Three electrons on a ring with two barriers

Three electrons (ħ = m = 1) move in the continuum on a ring of circumference 12, with −6 ≤ x ≤ 6, in the potential v(x) = 0.2χ[−3.25, −2.75] + 0.2χ[2.5, 3.5], where χ is 1 on its interval and 0 elsewhere. They have the softened Coulomb repulsion w(r) = 2/√(r² + 0.25) along the chord r = (12/π)|sin(πΔx/12)|. E is the lowest doublet without flux. What does a flux Φ of half a quantum do?

Bounds, including those on w and one-electron levels, are rounded outwards (lower ones down, upper ones up). Gaps come from the printed numbers.

The lowest one-electron levels are:
Φ | orbital | free wavenumber | energy to first order in v | certified at least
0 | 1 | 0 | 0 + 0.025 | 0.021
0 | 2, 3 | ±(1/6)π | 0.137 + 0.025 ± 0.024 | 0.137, 0.183
0 | 4, 5 | ±(1/3)π | 0.548 + 0.025 ± 0.022 | 0.551, 0.595
½ | 1, 2 | ±(1/12)π | 0.034 + 0.025 ± 0.008 | 0.049, 0.062
½ | 3, 4 | ±(1/4)π | 0.308 + 0.025 ± 0.007 | 0.326, 0.340
Dropping w gives E ≥ 2 × 0.021 + 0.137 = 0.179, and w ≥ w(12/π) ≥ 0.519 for each of three pairs raises that to 1.736.

A preliminary trial state gives E ≤ 2.44. Bazley's inequality w ≥ P[P(w + c)⁻¹P]⁻¹P − c holds for any projection P and shift c > 0. If P keeps the orbital products with energy under the cutoff 2.44 + 3c, all others stay at or above 2.44, and a finite matrix gives the bound. Projected singly, the pairs in the orbitals (1,1,2), even or odd under exchange, would trade means for harmonic means:
pair | number | ⟨w⟩ | 1/⟨1/(w + 0.15)⟩ − 0.15
(1,1) even | 1 | 1.147 | 0.826
(1,2) odd | 1.5 | 1.159 − 0.523 ≈ 0.636 | 0.605
(1,2) even | 0.5 | 1.159 + 0.523 ≈ 1.682 | 1.233
First order is about 0.179 + 1.147 + 1.5 × 0.636 + 0.5 × 1.682 ≈ 3.121. The cutoff 2.89 keeps 128 doublets and gives 2.435. The best trial state's main configurations in the first eight orbitals have these uncertified weights.
orbitals | energy | in that matrix's lowest state | in the best trial state
(1,1,2) | 2 × 0.021 + 0.137 = 0.179 | 0.5542 | 0.5531
(2,3,3) | 0.137 + 2 × 0.183 = 0.503 | 0.1993 | 0.1986
(1,2,5) | 0.021 + 0.137 + 0.595 = 0.753 | 0.1003 | 0.1000
(1,3,4) | 0.021 + 0.183 + 0.551 = 0.755 | 0.0963 | 0.0963
(3,4,5) | 0.183 + 0.551 + 0.595 = 1.329 | 0.0147 | 0.0151
(2,4,4) | 0.137 + 2 × 0.551 = 1.239 | 0.0087 | 0.0089
(1,2,3) | 0.021 + 0.137 + 0.183 = 0.341 | 0.0065 | 0.0065
all others | – | 0.0200 | 0.0215

Rayleigh–Ritz gives upper bounds, and gaps are relative to w's effect, 2.26.
c | cutoff | states | lower | upper | gap | time
0.15 | 2.89 | 128 | 2.4350 | 2.4368 | 0.080% | 40 ms
1 | 5.44 | 338 | 2.43581 | 2.43618 | 0.016% | 80 ms
3 | 11.44 | 1042 | 2.436009 | 2.436063 | 0.0024% | 0.53 s
So 2.436009 ≤ E ≤ 2.436063. The trial state has ⟨Σw⟩ ≈ 2.02 and largest natural occupations 1.338, 0.885, 0.524, 0.131.

The same method encloses the other states.
state | bound without w | main orbitals and weight | lower | upper | minus E
lowest quartet at Φ = 0 | 0.341 | (1,2,3), 94% | 2.4012183 | 2.4012268 | [−0.0348447, −0.0347822]
lowest doublet at Φ = ½ | 0.160 | (1,1,2), 54% | 2.403421 | 2.403478 | [−0.032642, −0.032531]
lowest quartet at Φ = ½ | 0.437 | (1,2,3), 94% | 2.4937400 | 2.4937489 | [0.0576770, 0.0577399]
The flux raises the ground state by between 0.0021942 and 0.0022597. The ground state is a quartet at Φ = 0 and a doublet at Φ = ½.

Other repulsions give:
w | ground state at Φ = 0 | at Φ = ½ | shift
0.2/√(r² + 0.25) | doublet [0.46075, 0.46094] | doublet [0.43983, 0.44001] | [−0.02111, −0.02074]
0.5/√(r² + 0.25) | doublet [0.83638, 0.83680] | doublet [0.81181, 0.81220] | [−0.02499, −0.02418]
1/√(r² + 0.25) | quartet [1.38957, 1.38965] | doublet [1.36911, 1.36939] | [−0.02054, −0.02018]
3/√(r² + 0.25) | quartet [3.39286, 3.39291] | doublet [3.40077, 3.40087] | [0.00786, 0.00801]